The second electron miniband of a GaAs/AlGaAs superlattice with four layers in 17 nm

At zero in-plane momentum, an electron's envelope u(z) has H = −(d/dz) p (d/dz) + V, with p = (38.1/m) meV nm² for a relative mass m. These model layers repeat without end:

layer | material | d (nm) | V (meV) | m
1 | Al0.4Ga0.6As | 3 | 330 | 0.1
2 | GaAs | 5 | 0 | 0.067
3 | Al0.3Ga0.7As | 3 | 250 | 0.092
4 | GaAs | 6 | 0 | 0.067

Enclose miniband 2 for all Bloch vectors, in meV.

All bounds are rounded outwards (lower ones down, upper ones up). Widths, gaps and percentages come from the printed bounds.

A free (Neumann) cut lets u jump, so it can only lower the levels. A hard (Dirichlet) one forces u = 0, and can only raise them. Neither leaves any dependence on the Bloch vector. Cutting all four interfaces leaves boxes with levels V + p(jπ/d)², from j = 0 if free and j = 1 if hard. Here p ≈ 381.0, 568.7, 414.1, 568.7 and pπ²/d² ≈ 417.8, 224.5, 454.1, 155.9. Rounded outwards, the free levels start 0, 0, 155 and the hard ones 156, 225, 624.

Cutting through the middles of layers 1 and 3 leaves two wells.

between layers | lowest free levels ≥ | lowest hard levels ≤
1 and 3 | 68.9, 256.9 | 91.5, 371.8
3 and 1 | 56.0, 213.6 | 71.9, 291.2

Sorted, these put miniband 2 in [68.9, 91.5] and miniband 3 above 213.6, which proves a gap between them.

Each level is certified by a count. A layer's solution with end values u and w gives ⟨H − E⟩ = a(u² + w²) − 2buw, where q = √(|E − V|/p), a = pq cot qd and b = pq/sin qd (hyperbolic if E < V). Adding these forms gives an exact Schur complement, a cyclic matrix in which neighbouring interfaces couple by −b (the last by +b if u is antiperiodic). So the levels below E number Σ ⌊qd/π⌋, over layers with E > V, plus that matrix's negative pivots (Wittrick–Williams).

By Floquet theory the bottom of miniband 2 is the second antiperiodic level. At E = 79.1, with p and q unrounded in the later columns:

layer | E − V | q | qd | a | b
1 | −250.9 | 0.8115 | 2.434 | 313.967 | 54.614
2 | 79.1 | 0.3730 | 1.865 | −64.216 | 221.595
3 | −170.9 | 0.6424 | 1.927 | 277.552 | 79.123
4 | 79.1 | 0.3730 | 2.238 | −166.982 | 269.933

From the interface before layer 1, the diagonal is 146.985, 249.751, 213.336, 110.570 and the corner entry 269.933. These rounded entries have pivots 147, 229, −0.66, 44.1, of the same signs as the exact ones, so the count is 0 + 1 = 1 and the bottom is above 79.1.

The top of miniband 2 is the second periodic level. At E = 84.4:

layer | E − V | q | qd | a | b
1 | −245.6 | 0.8029 | 2.409 | 310.89 | 55.47
2 | 84.4 | 0.3853 | 1.926 | −81.33 | 233.69
3 | −165.6 | 0.6324 | 1.897 | 273.93 | 80.38
4 | 84.4 | 0.3853 | 2.312 | −200.33 | 296.86

From the interface before layer 1, the diagonal is 110.56, 229.56, 192.60, 73.60 and the corner entry −296.86. These rounded entries have pivots 111, 202, −78.1, −14.6, of the same signs as the exact ones, so the count is 0 + 2 = 2 and the top is below 84.4.

Bisecting on the same count gives the levels for each choice of cut:

cut at | bottom ≥ | top ≤ | excess over the last row's width | time
every interface | 0 | 225 | 4219% | –
every barrier | 68.9 | 91.5 | 334% | 0.2 s
middle of layer 1 only | 77.09 | 85.67 | 65% | 52 ms on average
middle of layer 2 only | 78 | 226 | 2741% | –
middle of layer 3 only | 73.0 | 87.5 | 178% | –
middle of layer 4 only | 65 | 224 | 2952% | –
no cut | 79.10 | 84.31 | – | 30 ms

The free cut in layer 3 loses about 6.1 at the bottom. Adding γu² just after it and subtracting γu² just before it changes nothing in the uncut crystal, but makes the bound 77.59 at γ = −160, 79.10 at γ = −330 and 73.81 at γ = −660 meV nm. These γ are chosen from the uncut crystal's edge state, as about half, once and twice its p(du/dz)/u ≈ −328 there.

With no cut, the bottom is also at most 79.11 and the top at least 84.30, so the width lies in [5.19, 5.21]. Miniband 1 ends in [62.91, 62.92], so the gap below lies in [16.18, 16.20]. Miniband 3 starts in [228.04, 228.05], so the gap above lies in [143.73, 143.75].